Ten quantum particles joined as a tree with six leaves: bounds from springs

Ten distinguishable particles of mass 1 move in the two-dimensional continuum at zero total momentum. They are bonded along 1–2, 1–3, 1–4, 1–5, 1–6, 2–7, 2–9, 7–8, 9–10, and H = Σpᵢ²/2mᵢ + Σ_bonds v(r), with ħ = 1. Bound the ground-state energy E for v = −1/r and v = r⁶.

Bounds are rounded outwards (lower ones down, upper ones up), and the constants in their formulas in the safe direction. Percentages come from the printed numbers.

If the kinetic energy is at least Σap², with each p conjugate to its bond, then E is at least the sum of the lowest levels e(a) of ap² + v. The naive split divides each particle's 1/2m equally among its bonds. Any springs kr²/2 on the bonds give a split that wastes nothing: if their ground state has ⟨r²⟩ = D on a bond, then a = kD²/2 and p = Σₗ⟨rₗ·r⟩pₗ/⟨r²⟩ (optimized Hall–Post). In the tables D, a and e are rounded down in turn, and sums count each bond of a row. For k = 1 the normal modes' z = ω² solve (z − 1)³(z² − 3z + 1)(z⁴ − 12z³ + 44z² − 51z + 10) = 0, and are 0.244, 0.382, 1, 1, 1, 1.71, 2.62, 3.89, 6.15, so Σω = ΣD ≈ 11.49.
bonds | naive a | D | a
1–2 | 1/10 + 1/6 = 4/15 | 1.14153 | 0.65154
1–3, 1–4, 1–5, 1–6 | 1/10 + 1/2 = 3/5 | 1.28620 | 0.82715
2–7, 2–9 | 1/6 + 1/4 = 5/12 | 1.24831 | 0.77913
7–8, 9–10 | 1/4 + 1/2 = 3/4 | 1.35419 | 0.91691

For v = −1/r, scaling gives e(a) = −1/a. The best springs obey k ∝ 1/D^(3/2), solved by iteration (0.1 s) and rounded.
bond | naive e | e at k = 1 | tuned k | D | a | e
1–2 | −3.7500 | −1.5349 | 1 | 1.1886 | 0.7063 | −1.4159
1–3 (×4) | −1.6667 | −1.2090 | 0.64 | 1.5982 | 0.8173 | −1.2236
2–7 (×2) | −2.4000 | −1.2835 | 0.73 | 1.4654 | 0.7837 | −1.2760
7–8 (×2) | −1.3334 | −1.0907 | 0.49 | 1.9115 | 0.8951 | −1.1172
Summing over bonds gives E ≥ −17.8836 (naive), −11.1193 (k = 1) and −11.0967 (tuned k). Parabolas α + 0.356 kr²/2 that touch v lie above it, so envelope theory gives Σα + Σω ≤ −8.3184 + 9.2931 × √0.356, and E ≤ −2.7736. A Gaussian with variances sD has ⟨H⟩ ≤ 2.3233/s − 8.9986/√s, so E ≤ −8.7133 at s = 0.267. Write it as exp(−ρ²/4s). Any function of this hyperradius ρ sees at most −0.51629∇² − 36.560/ρ in 18 dimensions, the operator that reproduces those terms, so E ≤ −8.9582. On a tree, a product of two-body ground states has no cross terms, so E ≤ 9 e(1) ≤ −9.0000.
Thus −11.0967 ≤ E ≤ −9.0000. Relative to the best upper bound, the three splits fall short by 99%, 24% and 23%, and the envelope misses by 69%. Tuning the springs closes 1% of the gap left at k = 1.

For v = r⁶, scaling gives e(a) ≥ 2.60938 a^(3/4). The best springs obey k ∝ D², solved by iteration (0.1 s) and rounded.
bond | naive e | e at k = 1 | tuned k | D | a | e
1–2 | 0.968 | 1.8923 | 0.83 | 1.23646 | 0.63446 | 1.8549
1–3 (×4) | 1.778 | 2.2632 | 0.95 | 1.32167 | 0.82973 | 2.2685
2–7 (×2) | 1.353 | 2.1639 | 0.92 | 1.30158 | 0.77929 | 2.1642
7–8 (×2) | 2.102 | 2.4450 | 1 | 1.35730 | 0.92113 | 2.4534
Summing over bonds gives E ≥ 14.990 (naive), 20.1629 (k = 1) and 20.1641 (tuned k). Parabolas α + 3.32 kr²/2 that touch v lie below it, so envelope theory gives Σα + Σω ≥ −6.771 + 11.158 × √3.32, and E ≥ 13.559. A Gaussian with variances sD has ⟨H⟩ ≤ 2.7896/s + 985.76 s³, so E ≤ 21.224 at s = 0.175. Functions of its hyperradius see at most −0.61992∇² + 0.12447 ρ⁶ in 18 dimensions, so E ≤ 20.968. On a tree, a product of two-body ground states has no cross terms, so E ≤ 9 e(1) ≤ 23.485, as e(1) ≤ 2.60939.
Thus 20.1641 ≤ E ≤ 20.968. Relative to the best upper bound, the three splits fall short by 29%, 3.8% and 3.8%, and the envelope misses by 35%. Tuning the springs closes under 1% of the gap left at k = 1.